Temple's bound for an excited level of H₇⁶⁺ as a centred square bipyramid

Nucleus 1 (charge 1) is at (0,0,0); nuclei 2–5 (charge 1) are at height z = 0, 2 from the z axis, at azimuths 0°, 90°, 180° and 270°; nucleus 6 (charge 1) is at (0,0,1.2); nucleus 7 (charge 1) is at (0,0,−1.2). They are held fixed. An electron in ℝ³, at distances r₁, …, r₇ from them, has H = −½Δ − 1/r₁ − … − 1/r₇ in atomic units. We enclose the lowest level E that transforms like z under D₄h, about the centroid, from a trial function's mean ⟨H⟩ and variance σ².

Bounds are rounded outwards (lower ones down, upper ones up), and gaps come from the printed numbers. Each basis's ⟨H⟩ and Eckart's numerator are rounded up, and ρ and Eckart's denominator down.

The point group D₄h makes the sites within {2–5} and {6,7} equivalent. The distances, which the sums use unrounded, are
site | to 1 | to 2 | to 3 | to 4 | to 5 | to 6 | to 7 | others' charge/distance, summed
1 | 0 | 2 | 2 | 2 | 2 | 1.2 | 1.2 | 3.67
2 | 2 | 0 | 2.83 | 4 | 2.83 | 2.33 | 2.33 | 2.31
6 | 1.2 | 2.33 | 2.33 | 2.33 | 2.33 | 0 | 2.4 | 2.96

All trial functions below have E's symmetry. If ρ is at most the next level of that symmetry, then ⟨(H−E)(H−ρ)⟩ ≥ 0, so E ≥ ⟨H⟩ − σ²/(ρ − ⟨H⟩) once ⟨H⟩ < ρ. Birman–Schwinger with N Sturmian shells on each of the 7 sites and a bounded tail certifies these floors under the first three such levels:
N | lowest | second | third | time
2 | −4.61 | −3.28 | −3.15 | 50 ms
4 | −3.14 | −1.91 | −1.60 | 40 ms
6 | −3.05 | −1.73 | −1.42 | 50 ms
8 | −3.03 | −1.71 | −1.41 | 80 ms
12 | −3.03 | −1.70 | −1.40 | 0.3 s
20 | −3.020 | −1.695 | −1.400 | 7.6 s
So take ρ = −1.7.

As a first trial function u, add up
3e^(−0.25rᵢ²) + 10e^(−1.2rᵢ²) + 3e^(−8rᵢ²) for i = 6, and its negative for i = 7.
With T = −½Δ and V = T − H, normalized u has ⟨T⟩ = 1.31, ⟨V⟩ = 4.24, ‖Tu‖² = 3.725, 2⟨Tu,Vu⟩ = 14.984 and ⟨V²⟩ = 20.474. So ⟨H⟩ is in [−2.93, −2.92] and σ² = ‖Hu‖² − ⟨H⟩² ≈ 3.725 − 14.984 + 20.474 − 8.572, from unrounded integrals, is at most 0.644, which gives E ≥ −2.93 − 0.644/1.22 ≥ −3.46.

Now give each site Gaussians with exponents 0.025×2.5ʲ, j = 0–32 for s, 0–16 for p, 0–7 for d and 2–5 for f, and keep their combinations of that symmetry; the interval integrals take 30 s. Temple uses the Ritz vector, and Lehmann's bound is Temple's maximized over the basis, which grows in j or in angular momentum, whichever gives the smaller σ². The split is the percentage of σ² within 0.08 of a site, from 0.08 to 0.8, and beyond 0.8 (uncertified).
basis | size | ⟨H⟩ | σ² ≤ | split | Temple | Lehmann | its gap/(−E)
s, j≤4 | 5 | −2.923 | 0.824 | 36/49/15 | −3.60 | −3.20 | 9.2%
s, j≤7 | 8 | −2.954 | 0.459 | 59/24/17 | −3.33 | −3.14 | 6.2%
s, j≤11 | 12 | −2.955 | 0.212 | 27/37/36 | −3.13 | −3.07 | 3.8%
sp, j≤11 | 48 | −3.0187 | 0.0545 | 97/2/1 | −3.061 | −3.033 | 0.47%
sp, j≤16 | 68 | −3.01878 | 0.00713 | 78/12/10 | −3.0242 | −3.0228 | 0.13%
sp, j≤21 | 73 | −3.01878 | 0.00224 | 29/40/31 | −3.0205 | −3.0200 | 0.040%
spd, j≤21 | 89 | −3.018908 | 0.00105 | 57/25/18 | −3.01971 | −3.01950 | 0.020%
spd, j≤26 | 94 | −3.018908 | 0.000550 | 18/47/35 | −3.01933 | −3.01915 | 0.0080%
spdf, j≤26 | 110 | −3.0189339 | 8.04×10⁻⁵ | 70/9/21 | −3.018995 | −3.018993 | 0.0020%
spdf, j≤32 | 116 | −3.0189339 | 2.82×10⁻⁵ | 14/26/60 | −3.018956 | −3.018954 | 0.00067%
In the last row Temple's bound is 2.82×10⁻⁵/1.32 ≈ 2.1×10⁻⁵ under ⟨H⟩, and beats the Sturmian floor −3.020.

Raising the top exponent from 596 to 58208 divides σ² by 7.6 and lifts Temple's bound by 0.037, while the unrounded ⟨H⟩ moves by 3×10⁻⁶. In the row s, j≤4, Lehmann's vector cuts Temple's error, measured from −3.0189339, 3.2-fold although only 45% of it is the wanted state; 51% is the last row's second Ritz state, at −1.69.

Leaving out some of the 116 functions moves the two unrounded bounds as follows:
left out | ⟨H⟩ rises by | Lehmann falls by
j>11 | 3.3×10⁻⁶ | 0.012
exponents up to 0.0625 | 2.2×10⁻⁸ | 2.5×10⁻⁸
p | 0.0084 | 0.0079
d | 6.5×10⁻⁵ | 0.00042
f | 2.6×10⁻⁵ | 0.00016
those on {1} | 0.00029 | 0.0034
those on {2–5} | 0.00046 | 0.0012
those on {6,7} | 0.026 | 0.020

The second level's floor from N = 2, −3.28, is under E itself and can't serve as ρ. With ρ = −1.91 from N = 4, Temple's last gap would be 2.5×10⁻⁵ in place of 2.1×10⁻⁵. Lehmann's method with two levels under ρ = −1.4 gives E ≥ −3.018951. Its floor for the second level of this symmetry, with the second Ritz value, puts that level in [−1.694522, −1.694448], which is [1.324411, 1.324503] above E. By Eckart's inequality, at most (⟨H⟩ − E)/(ρ − E) ≤ 1.8×10⁻⁵/1.31 ≤ 1.4×10⁻⁵ of the last Ritz vector's squared norm lies outside the true state. Altogether −3.018951 ≤ E ≤ −3.0189339.